Excited levels of a Coulomb, logarithmic and linear potential for charmonium, bounded by tangent power laws

In the continuum in three dimensions, H = −0.625∇² + V(r), in GeV and GeV⁻¹, for two quarks of mass 1.6, with V(r) = −0.25/r + 0.4 ln r + 0.1r. A level (n,ℓ) has n radial nodes and angular momentum ℓ. Bound (0,5), (1,4), (2,2), (2,3), (4,0), (1,5), (3,4), (2,8) and (8,1), with errors relative to each level's kinetic energy.

Bounds are rounded outwards (lower ones down, upper ones up). Errors and gaps come from the printed numbers.

Here V′ = 0.05(5/r² + 8/r + 2) is positive, and V″ = −0.1(5 + 4r)/r³. If V is a convex function of h(r), each tangent c + a h lies below V and bounds every level from below, by min–max. Concavity gives upper bounds. Any contact radius t is valid. The tables round the best t, and give the tangent's a and c, the level in the potential a h, and the bound that results. Errors are measured from the middle of the node count's intervals, in the last table.

For h = −1/r, rV″ + 2V′ = 0.4/r + 0.2 is positive, so V is convex in h. Then a = 0.05(5 + 8t + 2t²) and c = 0.2(2 + t + 2 ln(t)). The Coulomb levels give E ≥ c − 0.4a²/N², with N = n + ℓ + 1. This is best where t³V′ = 0.05t(5 + 8t + 2t²) equals 1.25N².
level | N | t | a | c | level of a h | lower | error
(0,5) | 6 | 6.4 | 6.906 | 2.4225 | −0.5299 | 1.892 | 9.8%
(1,4) | 6 | 6.4 | 6.906 | 2.4225 | −0.5299 | 1.892 | 28%
(2,2) | 5 | 5.6 | 5.626 | 2.2091 | −0.5064 | 1.702 | 50%
(2,3) | 6 | 6.4 | 6.906 | 2.4225 | −0.5299 | 1.892 | 44%
(4,0) | 5 | 5.6 | 5.626 | 2.2091 | −0.5064 | 1.702 | 80%
(1,5) | 7 | 7.3 | 8.499 | 2.6551 | −0.5897 | 2.065 | 24%
(3,4) | 8 | 8 | 9.850 | 2.8318 | −0.6064 | 2.225 | 47%
(2,8) | 11 | 10.2 | 14.734 | 3.3690 | −0.7177 | 2.651 | 27%
(8,1) | 10 | 9.5 | 13.075 | 3.2005 | −0.6838 | 2.516 | 81%

For h = r², rV″ − V′ = −0.75/r² − 0.8/r − 0.1 is negative, so V is concave in h. Then a = 0.025(5 + 8t + 2t²)/t³ and c = 0.025(−15/t − 8 + 2t + 16 ln(t)). The oscillator gives E ≤ c + M√(0.625a), with M = 4n + 2ℓ + 3. This is best where t³V′ = 0.05t(5 + 8t + 2t²) equals 0.3125M².
level | M | t | a | c | level of a h | upper | error
(0,5) | 13 | 6.9 | 0.011828 | 0.8633 | 1.1177 | 1.981 | 6.2%
(1,4) | 15 | 7.7 | 0.010141 | 0.9528 | 1.1942 | 2.147 | 16%
(2,2) | 15 | 7.7 | 0.010141 | 0.9528 | 1.1942 | 2.147 | 26%
(2,3) | 17 | 8.4 | 0.0089977 | 1.0266 | 1.2748 | 2.302 | 23%
(4,0) | 19 | 9.2 | 0.0079583 | 1.1069 | 1.3400 | 2.447 | 35%
(1,5) | 17 | 8.4 | 0.0089977 | 1.0266 | 1.2748 | 2.302 | 14%
(3,4) | 23 | 10.6 | 0.0066019 | 1.2390 | 1.4774 | 2.717 | 22%
(2,8) | 27 | 11.9 | 0.0056882 | 1.3541 | 1.6099 | 2.964 | 13%
(8,1) | 37 | 15 | 0.0042593 | 1.6082 | 1.9090 | 3.518 | 29%

For h = r, V″ = −0.1(5 + 4r)/r³ is negative, so V is concave in h. Then a = 0.05(5/t² + 8/t + 2) and c = 0.1(−5/t − 4 + 4 ln(t)). By scaling, E ≤ c + 0.625ε(1.6a)^(2/3), where ε is a node-count bound for −∇² + r.
level | ε | t | a | c | level of a h | upper | error
(0,5) | 6.4931 | 6.8 | 0.16423 | 0.2932 | 1.6649 | 1.959 | 2.2%
(1,4) | 6.9993 | 7.4 | 0.15862 | 0.3330 | 1.7536 | 2.087 | 5.6%
(2,2) | 6.8689 | 7.2 | 0.16038 | 0.3202 | 1.7336 | 2.054 | 10%
(2,3) | 7.5047 | 8 | 0.153906 | 0.36928 | 1.84274 | 2.213 | 8.3%
(4,0) | 7.9442 | 8.5 | 0.15052 | 0.3972 | 1.9219 | 2.320 | 16%
(1,5) | 7.637 | 8.1 | 0.15319 | 0.3750 | 1.8694 | 2.245 | 4.5%
(3,4) | 9.1684 | 10 | 0.14250 | 0.4710 | 2.1386 | 2.610 | 7.1%
(2,8) | 10.383 | 11.5 | 0.13667 | 0.5335 | 2.3554 | 2.889 | 3.5%
(8,1) | 12.4 | 14 | 0.129847 | 0.6199 | 2.7185 | 3.339 | 9.5%

A validated node count gives the true levels. They are shown with the gap between the best bounds above, the uncertified kinetic energy and mean radius, and the local power 1 + rV″/V′ there:
level | E between | envelope gap | ⟨T⟩ | ⟨r⟩ | power
(0,5) | 1.9466 and 1.9467 | 12% | 0.557 | 6.75 | 0.57
(1,4) | 2.0543 and 2.0544 | 33% | 0.588 | 7.36 | 0.60
(2,2) | 1.9932 and 1.9933 | 60% | 0.583 | 7.18 | 0.59
(2,3) | 2.1615 and 2.1616 | 52% | 0.618 | 7.96 | 0.62
(4,0) | 2.2191 and 2.2192 | 95% | 0.649 | 8.43 | 0.64
(1,5) | 2.2170 and 2.2171 | 29% | 0.624 | 8.13 | 0.63
(3,4) | 2.5588 and 2.5589 | 54% | 0.716 | 9.99 | 0.68
(2,8) | 2.8611 and 2.8612 | 30% | 0.787 | 11.5 | 0.72
(8,1) | 3.2521 and 3.2522 | 90% | 0.911 | 13.9 | 0.76

Of the eight steps between these levels in order of energy, the envelopes prove (3,4) < (2,8). Convexity in −1/r itself (Baumgartner–Grosse–Martin) puts (1,4) above (0,5) and (2,3) above (1,4), in fact by 0.11 and 0.11. Concavity in r² puts (2,2) below (1,4) and (2,3) below (1,5), in fact by 0.061 and 0.056.